Li₂He⁶⁺ as an unsymmetric line: a lower bound from the local energy of a Jastrow function, built term by term from a shortlist

Two electrons move around these fixed nuclei, with positions (x, y, z) in bohr:
  1: charge 2 at (0, 0, 0.07)
  2: charge 3 at (0, 0, 0.47)
  3: charge 3 at (0, 0, −0.49)
E is the ground-state energy. In atomic units, without the constant repulsion between the nuclei, H = −∇²/2 + V, where ∇ acts on the coordinates of both electrons, u is the distance between them, and V is 1/u plus the sum over electrons and nuclei of −(charge)/(distance). Write Δ for ∇².
A variational calculation with many Gaussians gives −25.000, a little above E (computed). The task is to prove a lower bound without a basis set.

Terms that are alike share a coefficient, and are written as sums:
  Σ is over all the nuclei
  Σ_A is over nucleus 1
  Σ_B is over nucleus 2
  Σ_C is over nucleus 3
  Σ_M is over the pair (2, 3), 0.96 apart
  Σ_T is over the triple (1, 2, 3)
Inside a sum, a, b and d are an electron's distances from the first, second and third nucleus. So |∇a| = 1 and Δa = 2/a, and c = ∇a·∇b is the cosine of the angle between the directions to the two nuclei. Also r² = x² + y² + z². A term for one electron stands for its sum over both.
Terms for both electrons depend on u and, inside a sum, on the electrons' distances a₁ and a₂ from the nucleus, on Hylleraas's coordinates s = a₁ + a₂ and t = a₁ − a₂, and on the scalar product h of their positions measured from it. In those terms p = a₁a₂, and c is instead h/p, the cosine of the angle between the electrons. Then
  |∇s|² = 2, |∇t|² = 2, |∇u|² = 2, |∇h|² = (s² + t²)/2, ∇s·∇t = 0, ∇s·∇u = s(1 − c)/u, ∇s·∇h = sc, ∇t·∇u = t(1 + c)/u, ∇t·∇h = −tc, ∇u·∇h = −u, Δs = 2s/p, Δt = −2t/p, Δu = 4/u, Δh = 0.
They may also use v = z/√(0.2 + r²) and w = z/(0.2 + r²), with a subscript for the electron.

The local energy of φ = exp(−S) is
  W = Hφ/φ = V + ΔS/2 − |∇S|²/2.
For any state ψ, integration by parts gives ⟨ψ|H − W|ψ⟩ = ∫|∇ψ − ψ∇φ/φ|²/2 ≥ 0, so E ≥ inf W (Barta's inequality). Here S must be finite inside the region. It may have cusps, but no kink across a surface, which would add a delta function to W. W is concave in the coefficients of S, so optimizing them is a convex problem with one constraint for each configuration, and only a few constraints are active. Adding a multiple of f to S changes W at the rate Δf/2 − ∇S·∇f. It can raise the best bound by at most its coefficient times the sum of these rates, weighted by the active constraints' Lagrange multipliers. Limits are for ε → 0⁺. Where W diverges, the constraint is that its leading coefficient is not negative, and the rates are those of that coefficient. The rates use the printed coefficients. Multipliers and optimized values are only computed. The multipliers add up to 1, apart from those where W diverges, and negligible ones are left out. “Proved” means that W ≥ the bound was verified for all configurations by interval arithmetic on boxes, with 1/r as a coordinate far away, and with each pole bounded through its coefficient. In six dimensions that is costly, so only the last S is proved. To keep it affordable, the optimization holds the coefficient of each pole at a nucleus above 0.036, and that of 1/u above 0.15. The proved bound is rounded down, and the gaps and the final percentage come from the printed energies.

Start with S = α Σ_A(a) + β Σ_B(a) + γ Σ_C(a), a product of orbitals on all the nuclei. W's poles at the nuclei must not be negative, so α ≥ 2, β ≥ 3 and γ ≥ 3. But far away all the ∇a are parallel, so |∇S|² tends to at least 128, and the best bound is only −64. S needs each cusp only near its own nucleus.

The first new term comes from a scan of logarithms and reciprocals of sums over the nuclei, with constants sized from the charges and the variational calculation. Every candidate in turn is added, with all the coefficients roughly optimized, and one is picked by how much of the gap to the computed E it closes, with a penalty for its length. The other candidates shown are sampled afterwards, favouring those that gain, but leaving out any that beat it or nearly tie.

Round 1. About 170 candidates are tried for a term δf, including these:
  f = ln(Σ_A(exp(−6a)) + Σ_B(exp(−6a)) + 1.5 Σ_C(exp(−6a))).
  f = ln(Σ_A(exp(−4a)) + Σ_B(exp(−4a)) + 1.5 Σ_C(exp(−4a))).
  f = ln(Σ(exp(−2.5a))), for which, with m for the sum, ∇m = Σ((−2.5 exp(−2.5a))∇a), Δm = Σ((6.25 − 5/a) exp(−2.5a)) and Δf = Δm/m − |∇m|²/m².
  f = ln(Σ(1/(0.5 + a²))), for which, with m for the sum, ∇m = Σ((−2a/(0.5 + a²)²)∇a), Δm = Σ(8a²/(0.5 + a²)³ − 6/(0.5 + a²)²) and Δf = Δm/m − |∇m|²/m².
  f = ln(Σ_A(exp(−4a)) + 1.5 Σ_B(exp(−4a)) + Σ_C(exp(−4a))).
With all the coefficients optimized again:
  f | best δ | bound
  ln(Σ_A(exp(−6a)) + Σ_B(exp(−6a)) + 1.5 Σ_C(exp(−6a))) | −0.42 | −28.5
  ln(Σ_A(exp(−4a)) + Σ_B(exp(−4a)) + 1.5 Σ_C(exp(−4a))) | −0.72 | −26.9
  ln(Σ(exp(−2.5a))) | −1.5 | −26.2
  ln(Σ(1/(0.5 + a²))) | no gain (meaning under about 1% of what is left to gain)
  ln(Σ_A(exp(−4a)) + 1.5 Σ_B(exp(−4a)) + Σ_C(exp(−4a))) | −0.71 | −26.9
Keep ln(Σ(exp(−2.5a))), so that S = α Σ_A(a) + β Σ_B(a) + γ Σ_C(a) + δ ln(Σ(exp(−2.5a))).
Refined further, the optimum has δ ≈ −1.51, γ ≈ 0.382, β ≈ 0.649 and α ≈ −0.3, and before rounding gives inf W ≈ −26.2 (computed), which leaves a gap of 1.2 to the computed E.
At the optimum, the active constraints are:
  (1) electron 1 at (0.16, 0.01, 0.28), 0.25 from nucleus 2; electron 2 at (−0.28, 0, −0.62), 0.31 from nucleus 3; u ≈ 1.0: multiplier 0.98
  (2) electron 1 at (0.2, 0, −0.03), 0.22 from nucleus 1; electron 2 at (−0.29, 0, 0.43), 0.29 from nucleus 2; u ≈ 0.67: multiplier 0.02
  (3) electron 1 at (ε, 0, 0.07), on nucleus 1; electron 2 at (4.2, 0, −0.6), 4.2 from nucleus 3; u ≈ 4.3: εW → α − 1.55δ − 2 (to three digits), multiplier 0.11

Later terms often gain nothing until others are there, so a larger search, which is not shown, first makes a shortlist. From about 260 simple terms, sized in the same way, it adds many to S, picking each to reduce the mean square of W's shortfall below a goal near the computed E. It then drops the least useful of them until nine are left, and repeats the adding and dropping twice more.
The later rounds go back to the S of round 1, and only decide in what order to add these terms, and when to stop. Each optimizes roughly with every unused one, then fully with the three that look best, and keeps the best of those. Their pairs are tried too, and the best pair is kept instead if it does clearly better and none of the three gains much alone. Only then are the pairs shown, without near-ties. A few other terms are drawn at random for comparison. They are never kept, and are left out if they nearly tie with the best of the three, or beat it.

Round 2. The shortlist has nine candidates for a term ηf, and these look best:
  f = (v₁ − v₂)²/(0.5 + u).
  f = u/(1 + u), Δf = 4/(u(1 + u)) − 8/(1 + u)² + 4u/(1 + u)³.
  f = v₁v₂.
Others, for comparison:
  f = Σ(t²/(2 + s + u)²), Δf = Σ(4/(2 + s + u)² − 4t²/(p(2 + s + u)²) − 8t²(2 + c)/(u(2 + s + u)³) − 4st²/(p(2 + s + u)³) + 12st²(1 − c)/(u(2 + s + u)⁴) + 24t²/(2 + s + u)⁴).
  f = Σ(t²/(0.5 + s + u)), Δf = Σ(4/(0.5 + s + u) − 4t²/(p(0.5 + s + u)) − 4t²(2 + c)/(u(0.5 + s + u)²) − 2st²/(p(0.5 + s + u)²) + 4st²(1 − c)/(u(0.5 + s + u)³) + 8t²/(0.5 + s + u)³).
  f = Σ_B(t²/(2 + s)²), Δf = Σ_B(4/(2 + s)² − 4t²/(p(2 + s)²) − 4st²/(p(2 + s)³) + 12t²/(2 + s)⁴).
With all the coefficients optimized again:
  f | rates at (1), (2), (3) | weighted sum | best η | bound
  (v₁ − v₂)²/(0.5 + u) | −5.1, −0.64, 0 | −5.0 | −0.030 | −26.15
  u/(1 + u) | −0.99, −1.5, 0 | −1.0 | −0.43 | −25.93
  v₁v₂ | 3.1, 1.6, 0 | 3.1 | 0.064 | −26.11
  Σ(t²/(2 + s + u)²) | −0.19, 0.20, −0.11 | −0.19 | no gain
  Σ(t²/(0.5 + s + u)) | −1.4, 1.2, −1.2 | −1.5 | no gain
  Σ_B(t²/(2 + s)²) | −0.56, 0.25, 0 | −0.54 | −0.091 | −26.18
Keep u/(1 + u), so that S = α Σ_A(a) + β Σ_B(a) + γ Σ_C(a) + δ ln(Σ(exp(−2.5a))) + ηu/(1 + u).
Refined further, the optimum has η ≈ −0.425, δ ≈ −1.48, γ ≈ 0.427, β ≈ 0.699 and α ≈ −0.26, and before rounding gives inf W ≈ −25.93 (computed), which leaves a gap of 0.93.
At the optimum, the active constraints are:
  (1) electron 1 at (0.188, 0, 0.322), 0.24 from nucleus 2; electron 2 at (0.29, 0, −0.57), 0.30 from nucleus 3; u ≈ 0.90: multiplier 1
  (2) electron 1 at (ε, 0, 0.07), on nucleus 1; electron 2 at (0.48, 0, −0.29), 0.52 from nucleus 3; u ≈ 0.60: εW → α − 1.55δ − 2 (to three digits), multiplier 0.52
  (3) electron 1 at (0.15, 0, 0.15), 0.17 from nucleus 1; electron 2 at (0.15 + 0.6ε, −0.5ε, 0.15 − 0.6ε), 0.17 from nucleus 1; u → 0: εW → 2.03η + 1.02 (to three digits), multiplier 0.15

Round 3. The shortlist has eight candidates for a term ζf, and these look best:
  f = (v₁ − v₂)²/(0.5 + u).
  f = v₁v₂.
  f = Σ_B(t²/(1 + u)²), Δf = Σ_B(4/(1 + u)² − 4t²/(p(1 + u)²) − 8t²(2 + c)/(u(1 + u)³) + 12t²/(1 + u)⁴).
Others, for comparison:
  f = ln(0.1 + r²), Δf = 6/(0.1 + r²) − 4r²/(0.1 + r²)².
  f = Σ_M(1/(a² + b²)), Δf = Σ_M(−12/(a² + b²)² + 8a²/(a² + b²)³ + 8b²/(a² + b²)³ + 16abc/(a² + b²)³).
With all the coefficients optimized again:
  f | rates at (1), (2), (3) | weighted sum | best ζ | bound
  (v₁ − v₂)²/(0.5 + u) | −7.5, 0, 0 | −7.5 | −0.065 | −25.60
  v₁v₂ | 2.8, 0, 0 | 2.8 | 0.096 | −25.74
  Σ_B(t²/(1 + u)²) | −1.8, 0, 0 | −1.8 | −0.15 | −25.79
  ln(0.1 + r²) | −3.3, 0, 0 | −3.3 | −0.019 | −25.90
  Σ_M(1/(a² + b²)) | 4.1, 0, 0 | 4.1 | 0.014 | −25.90
Keep (v₁ − v₂)²/(0.5 + u), so that S = α Σ_A(a) + β Σ_B(a) + γ Σ_C(a) + δ ln(Σ(exp(−2.5a))) + ηu/(1 + u) + ζ(v₁ − v₂)²/(0.5 + u).
Refined further, the optimum has ζ ≈ −0.0653, η ≈ −0.421, δ ≈ −1.46, γ ≈ 0.374, β ≈ 0.617 and α ≈ −0.137, and before rounding gives inf W ≈ −25.6 (computed), which leaves a gap of 0.60.
At the optimum, the active constraints are:
  (1) electron 1 at (0.22, 0, 0.39), 0.23 from nucleus 2; electron 2 at (−0.27, 0, −0.66), 0.32 from nucleus 3; u ≈ 1.2: multiplier 0.44
  (2) electron 1 at (0.15, 0, 0.41), 0.16 from nucleus 2; electron 2 at (0.19, 0, 0.13), 0.20 from nucleus 1; u ≈ 0.28: multiplier 0.2
  (3) electron 1 at (0.1, 0, −0.04), 0.15 from nucleus 1; electron 2 at (0.32, 0, −0.6), 0.34 from nucleus 3; u ≈ 0.60: multiplier 0.19
  (4) electron 1 at (0.3, 0, 0.09), 0.30 from nucleus 1; electron 2 at (−0.3, 0, 0.34), 0.33 from nucleus 2; u ≈ 0.65: multiplier 0.15
  (5) electron 1 at (0.15, 0, 0.14), 0.17 from nucleus 1; electron 2 at (0.45, 0, 0.38), 0.46 from nucleus 2; u ≈ 0.38: multiplier 0.02

Round 4. The shortlist has seven candidates for a term κf, and these look best:
  f = Σ_T(ln(a + b + d)).
  f = Σ(t²u/(0.5 + s)³), Δf = Σ(4t²(2 + c)/(u(0.5 + s)³) + 4u/(0.5 + s)³ − 4t²u/(p(0.5 + s)³) + 6st²(c − 1)/(u(0.5 + s)⁴) − 6st²u/(p(0.5 + s)⁴) + 24t²u/(0.5 + s)⁵).
  f = ln(Σ_A(exp(−3a)) + Σ_B(exp(−3a)) + 30 Σ_C(exp(−3a))).
Others, for comparison:
  f = u, Δf = 4/u.
  f = Σ_A(t²/(0.3 + s)³), Δf = Σ_A(4/(0.3 + s)³ − 4t²/(p(0.3 + s)³) − 6st²/(p(0.3 + s)⁴) + 24t²/(0.3 + s)⁵).
  f = Σ(u/(2 + s)), Δf = Σ(4/(u(2 + s)) − 2s(1 − c)/(u(2 + s)²) − 2su/(p(2 + s)²) + 4u/(2 + s)³).
With all the coefficients optimized again:
  f | rates at (1), (2), (3), (4), (5) | weighted sum | best κ | bound
  Σ_T(ln(a + b + d)) | −3.8, 4.5, 2.8, −2.2, 1.2 | −0.55 | −0.029 | −25.59
  Σ(t²u/(0.5 + s)³) | 0.0037, 2.1, 1.3, 1.4, 1.4 | 0.91 | 0.043 | −25.58
  ln(Σ_A(exp(−3a)) + Σ_B(exp(−3a)) + 30 Σ_C(exp(−3a))) | 4.2, −2.2, −6.4, 2.6, 2.9 | 0.64 | 0.13 | −25.55
  u | −4.2, 7.0, 2.3, −3.1, 4.1 | −0.39 | no gain
  Σ_A(t²/(0.3 + s)³) | 0.47, 2.6, −2.6, 2.0, −0.94 | 0.51 | no gain
  Σ(u/(2 + s)) | −3.6, 7.0, 1.9, −3.5, 4.0 | −0.27 | no gain
Keep ln(Σ_A(exp(−3a)) + Σ_B(exp(−3a)) + 30 Σ_C(exp(−3a))), so that S = α Σ_A(a) + β Σ_B(a) + γ Σ_C(a) + δ ln(Σ(exp(−2.5a))) + ηu/(1 + u) + ζ(v₁ − v₂)²/(0.5 + u) + κ ln(Σ_A(exp(−3a)) + Σ_B(exp(−3a)) + 30 Σ_C(exp(−3a))).
Refined further, the optimum has κ ≈ 0.135, ζ ≈ −0.0562, η ≈ −0.425, δ ≈ −1.52, γ ≈ 0.697, β ≈ 0.606 and α ≈ −0.195, and before rounding gives inf W ≈ −25.55 (computed), which leaves a gap of 0.55.
At the optimum, the active constraints are:
  (1) electron 1 at (−0.21, 0, 0.4), 0.22 from nucleus 2; electron 2 at (0.37, 0, −0.46), 0.37 from nucleus 3; u ≈ 1.0: multiplier 0.5
  (2) electron 1 at (0.12, 0, −0.03), 0.16 from nucleus 1; electron 2 at (0.38, 0, −0.48), 0.38 from nucleus 3; u ≈ 0.52: multiplier 0.34
  (3) electron 1 at (−0.02, 0, 0.61), 0.14 from nucleus 2; electron 2 at (0.34, 0, −0.51), 0.34 from nucleus 3; u ≈ 1.2: multiplier 0.08
  (4) electron 1 at (0.16, 0, 0.45), 0.16 from nucleus 2; electron 2 at (0.14, 0, 0.14), 0.16 from nucleus 1; u ≈ 0.31: multiplier 0.08
  (5) electron 1 at (0.21, 0, 0.07), 0.21 from nucleus 1; electron 2 at (0.21 + 0.7ε, −0.7ε, 0.07 + 0.3ε), 0.21 from nucleus 1; u → 0: εW → 1.93η + 0.967 (to three digits), multiplier 0.074

Round 5. The shortlist has six candidates for a term νf, and these look best:
  f = Σ_A(t²/(1 + u)), Δf = Σ_A(4/(1 + u) − 4t²/(p(1 + u)) − 4t²(2 + c)/(u(1 + u)²) + 4t²/(1 + u)³).
  f = Σ_B(t²/(1 + u)²).
  f = Σ_T(ln(a + b + d)).
Others, for comparison:
  f = Σ(u²/(2 + s)³), Δf = Σ(12/(2 + s)³ − 12s(1 − c)/(2 + s)⁴ − 6su²/(p(2 + s)⁴) + 24u²/(2 + s)⁵).
  f = ln(0.1 Σ_A(exp(−4a)) + Σ_B(exp(−4a)) + Σ_C(exp(−4a))).
With all the coefficients optimized again:
  f | rates at (1), (2), (3), (4), (5) | weighted sum | best ν | bound
  Σ_A(t²/(1 + u)) | 0.61, −3.4, 1.0, −0.53, 0 | −0.81 | −0.059 | −25.526
  Σ_B(t²/(1 + u)²) | −0.27, −1.1, −0.23, 0.50, 0 | −0.49 | −0.048 | −25.539
  Σ_T(ln(a + b + d)) | −2.8, 2.4, −6.1, 5.6, 0 | −0.62 | −0.038 | −25.534
  Σ(u²/(2 + s)³) | −0.61, 0.54, −0.85, 0.70, 0 | −0.13 | no gain
  ln(0.1 Σ_A(exp(−4a)) + Σ_B(exp(−4a)) + Σ_C(exp(−4a))) | −0.78, 3.3, −6.3, −13, 0 | −0.81 | −0.022 | −25.537
Some pairs, as νf + τg:
  f | g | best ν, τ | bound
  Σ_T(ln(a + b + d)) | Σ_B(t²/(1 + u)²) | −0.084, −0.079 | −25.48
  Σ_A(t²/(1 + u)) | Σ_B(t²/(1 + u)²) | −0.051, −0.010 | −25.53
Keep Σ_T(ln(a + b + d)) and Σ_B(t²/(1 + u)²), so that S = α Σ_A(a) + β Σ_B(a) + γ Σ_C(a) + δ ln(Σ(exp(−2.5a))) + ηu/(1 + u) + ζ(v₁ − v₂)²/(0.5 + u) + κ ln(Σ_A(exp(−3a)) + Σ_B(exp(−3a)) + 30 Σ_C(exp(−3a))) + ν Σ_T(ln(a + b + d)) + τ Σ_B(t²/(1 + u)²).
Refined further, the optimum has τ ≈ −0.0797, ν ≈ −0.0841, κ ≈ 0.121, ζ ≈ −0.0534, η ≈ −0.423, δ ≈ −1.53, γ ≈ 0.653, β ≈ 0.613 and α ≈ −0.0816, and before rounding gives inf W ≈ −25.48 (computed), which leaves a gap of 0.48.
At the optimum, the active constraints are:
  (1) electron 1 at (−0.23, 0, 0.4), 0.24 from nucleus 2; electron 2 at (0.4, 0, −0.49), 0.40 from nucleus 3; u ≈ 1.1: multiplier 0.62
  (2) electron 1 at (0.11, 0, 0.19), 0.16 from nucleus 1; electron 2 at (0.15, 0, 0.71), 0.28 from nucleus 2; u ≈ 0.52: multiplier 0.12
  (3) electron 1 at (0, 0, −0.07), 0.14 from nucleus 1; electron 2 at (0, 0, −0.34), 0.15 from nucleus 3; u ≈ 0.27: multiplier 0.11
  (4) electron 1 at (0.07, 0, −0.07), 0.16 from nucleus 1; electron 2 at (0.37, 0, −0.6), 0.39 from nucleus 3; u ≈ 0.61: multiplier 0.08
  (5) electron 1 at (0, 0, 0.66), 0.19 from nucleus 2; electron 2 at (0, 0, −0.81), 0.32 from nucleus 3; u ≈ 1.5: multiplier 0.04
  (6) electron 1 at (0.12, 0, 0.41), 0.13 from nucleus 2; electron 2 at (0.11, 0, 0.17), 0.15 from nucleus 1; u ≈ 0.24: multiplier 0.03

Round 6. The shortlist has four candidates for a term ξf, and these look best:
  f = Σ_A(t²/(1 + u)).
  f = w₁w₂.
  f = Σ(t²u/(0.5 + s)³).
Others, for comparison:
  f = Σ_B(t²/(0.5 + u)²), Δf = Σ_B(4/(0.5 + u)² − 4t²/(p(0.5 + u)²) − 8t²(2 + c)/(u(0.5 + u)³) + 12t²/(0.5 + u)⁴).
  f = Σ_M((a − b)⁴), Δf = Σ_M(8(a − b)³/a − 8(a − b)³/b + 24(1 − c)(a − b)²).
  f = ln(Σ(1/(0.5 + a)⁴)), for which, with m for the sum, ∇m = Σ((−4/(0.5 + a)⁵)∇a), Δm = Σ(20/(0.5 + a)⁶ − 8/(a(0.5 + a)⁵)) and Δf = Δm/m − |∇m|²/m².
With all the coefficients optimized again:
  f | rates at (1), (2), (3), (4), (5), (6) | weighted sum | best ξ | bound
  Σ_A(t²/(1 + u)) | 0.56, −3.9, −0.18, −4.6, 0.80, −0.11 | −0.48 | −0.038 | −25.47
  w₁w₂ | 3.0, −13, −24, −14, 0.34, −19 | −4.0 | −0.013 | −25.44
  Σ(t²u/(0.5 + s)³) | 0.33, 0.84, 3.6, 1.1, −0.90, 2.4 | 0.83 | 0.053 | −25.45
  Σ_B(t²/(0.5 + u)²) | 0.230, 2.05, −1.21, −3.29, 0.843, −0.872 | −0.00014 | no gain
  Σ_M((a − b)⁴) | 5.7, −4.2, 6.4, 1.2, −24, 3.7 | 3.0 | 0.011 | −25.46
  ln(Σ(1/(0.5 + a)⁴)) | 12, −0.33, −30, −0.62, 12, −26 | 3.8 | 0.016 | −25.45
Some pairs, as ξf + θg:
  f | g | best ξ, θ | bound
  Σ(t²u/(0.5 + s)³) | Σ_A(t²/(1 + u)) | 0.086, −0.063 | −25.42
  w₁w₂ | Σ_A(t²/(1 + u)) | −0.013, −0.023 | −25.43
Keep Σ(t²u/(0.5 + s)³) and Σ_A(t²/(1 + u)), so that S = α Σ_A(a) + β Σ_B(a) + γ Σ_C(a) + δ ln(Σ(exp(−2.5a))) + ηu/(1 + u) + ζ(v₁ − v₂)²/(0.5 + u) + κ ln(Σ_A(exp(−3a)) + Σ_B(exp(−3a)) + 30 Σ_C(exp(−3a))) + ν Σ_T(ln(a + b + d)) + τ Σ_B(t²/(1 + u)²) + ξ Σ(t²u/(0.5 + s)³) + θ Σ_A(t²/(1 + u)).
Refined further, the optimum has θ ≈ −0.0615, ξ ≈ 0.0868, τ ≈ −0.127, ν ≈ −0.0807, κ ≈ 0.138, ζ ≈ −0.0572, η ≈ −0.419, δ ≈ −1.55, γ ≈ 0.712, β ≈ 0.646 and α ≈ −0.169, and before rounding gives inf W ≈ −25.42 (computed), which leaves a gap of 0.42.
At the optimum, the active constraints with the largest multipliers, apart from those where W diverges, are:
  (1) electron 1 at (−0.22, 0, 0.36), 0.25 from nucleus 2; electron 2 at (0.47, 0, −0.4), 0.48 from nucleus 3; u ≈ 1.0: multiplier 0.601
  (2) electron 1 at (0, 0, 0.62), 0.15 from nucleus 2; electron 2 at (0, 0, −0.86), 0.37 from nucleus 3; u ≈ 1.5: multiplier 0.12
  (3) electron 1 at (0, 0, −0.06), 0.13 from nucleus 1; electron 2 at (0, 0, −0.3), 0.19 from nucleus 3; u ≈ 0.24: multiplier 0.11
  (4) electron 1 at (0.09, 0, 0.15), 0.12 from nucleus 1; electron 2 at (0.21, 0, 0.38), 0.23 from nucleus 2; u ≈ 0.26: multiplier 0.08

Round 7. The shortlist has two candidates for a term ωf:
  f = v₁v₂.
  f = w₁w₂.
Another, for comparison:
  f = ln(0.1 + r²).
With all the coefficients optimized again:
  f | best ω | bound
  v₁v₂ | 0.11 | −25.36
  w₁w₂ | −0.010 | −25.41
  ln(0.1 + r²) | no gain
Keep v₁v₂, so that S = α Σ_A(a) + β Σ_B(a) + γ Σ_C(a) + δ ln(Σ(exp(−2.5a))) + ηu/(1 + u) + ζ(v₁ − v₂)²/(0.5 + u) + κ ln(Σ_A(exp(−3a)) + Σ_B(exp(−3a)) + 30 Σ_C(exp(−3a))) + ν Σ_T(ln(a + b + d)) + τ Σ_B(t²/(1 + u)²) + ξ Σ(t²u/(0.5 + s)³) + θ Σ_A(t²/(1 + u)) + ωv₁v₂.
Refined further, the optimum has ω ≈ 0.111, θ ≈ −0.147, ξ ≈ 0.111, τ ≈ −0.0356, ν ≈ −0.0563, κ ≈ 0.133, ζ ≈ −0.0103, η ≈ −0.416, δ ≈ −1.53, γ ≈ 0.734, β ≈ 0.713 and α ≈ −0.224, and before rounding gives inf W ≈ −25.36 (computed), which leaves a gap of 0.36.
At the optimum, the active constraints with the largest multipliers, apart from those where W diverges, are:
  (1) electron 1 at (−0.23, 0, 0.38), 0.25 from nucleus 2; electron 2 at (0.48, 0, −0.37), 0.49 from nucleus 3; u ≈ 1.0: multiplier 0.51
  (2) electron 1 at (0.175, 0, 0.175), 0.20 from nucleus 1; electron 2 at (−0.297, 0, 0.773), 0.42 from nucleus 2; u ≈ 0.76: multiplier 0.14
  (3) electron 1 at (0.02, 0, −0.06), 0.13 from nucleus 1; electron 2 at (0.01, 0, −0.29), 0.20 from nucleus 3; u ≈ 0.23: multiplier 0.13
  (4) electron 1 at (−0.04, 0, 0.62), 0.16 from nucleus 2; electron 2 at (0.58, 0, −0.34), 0.60 from nucleus 3; u ≈ 1.1: multiplier 0.1

Round 8. The shortlist has one candidate for a term σf:
  f = w₁w₂.
With all the coefficients optimized again:
  f | best σ | bound
  w₁w₂ | −0.023 | −25.32
Keep w₁w₂, so that S = α Σ_A(a) + β Σ_B(a) + γ Σ_C(a) + δ ln(Σ(exp(−2.5a))) + ηu/(1 + u) + ζ(v₁ − v₂)²/(0.5 + u) + κ ln(Σ_A(exp(−3a)) + Σ_B(exp(−3a)) + 30 Σ_C(exp(−3a))) + ν Σ_T(ln(a + b + d)) + τ Σ_B(t²/(1 + u)²) + ξ Σ(t²u/(0.5 + s)³) + θ Σ_A(t²/(1 + u)) + ωv₁v₂ + σw₁w₂.
Refined further, the optimum has σ ≈ −0.0227, ω ≈ 0.0753, θ ≈ −0.112, ξ ≈ 0.0652, τ ≈ −0.106, ν ≈ −0.116, κ ≈ 0.129, ζ ≈ −0.0546, η ≈ −0.425, δ ≈ −1.51, γ ≈ 0.754, β ≈ 0.71 and α ≈ −0.125, and before rounding gives inf W ≈ −25.32 (computed), which leaves a gap of 0.32.

With the coefficients rounded one at a time, optimizing the rest again, and with room left for the interval arithmetic,
  S = −0.11 Σ_A(a) + 0.72 Σ_B(a) + 0.6922 Σ_C(a) − 1.494 ln(Σ(exp(−2.5a))) − 0.425u/(1 + u) − 0.05(v₁ − v₂)²/(0.5 + u) + 0.1 ln(Σ_A(exp(−3a)) + Σ_B(exp(−3a)) + 30 Σ_C(exp(−3a))) − 0.12 Σ_T(ln(a + b + d)) − 0.1 Σ_B(t²/(1 + u)²) + 0.06 Σ(t²u/(0.5 + s)³) − 0.11 Σ_A(t²/(1 + u)) + 0.08v₁v₂ − 0.023w₁w₂
is proved to give E ≥ −25.36. Without the electrons' repulsion the energy would be −26.98 (computed), so the bound recovers about 82% of what the repulsion adds.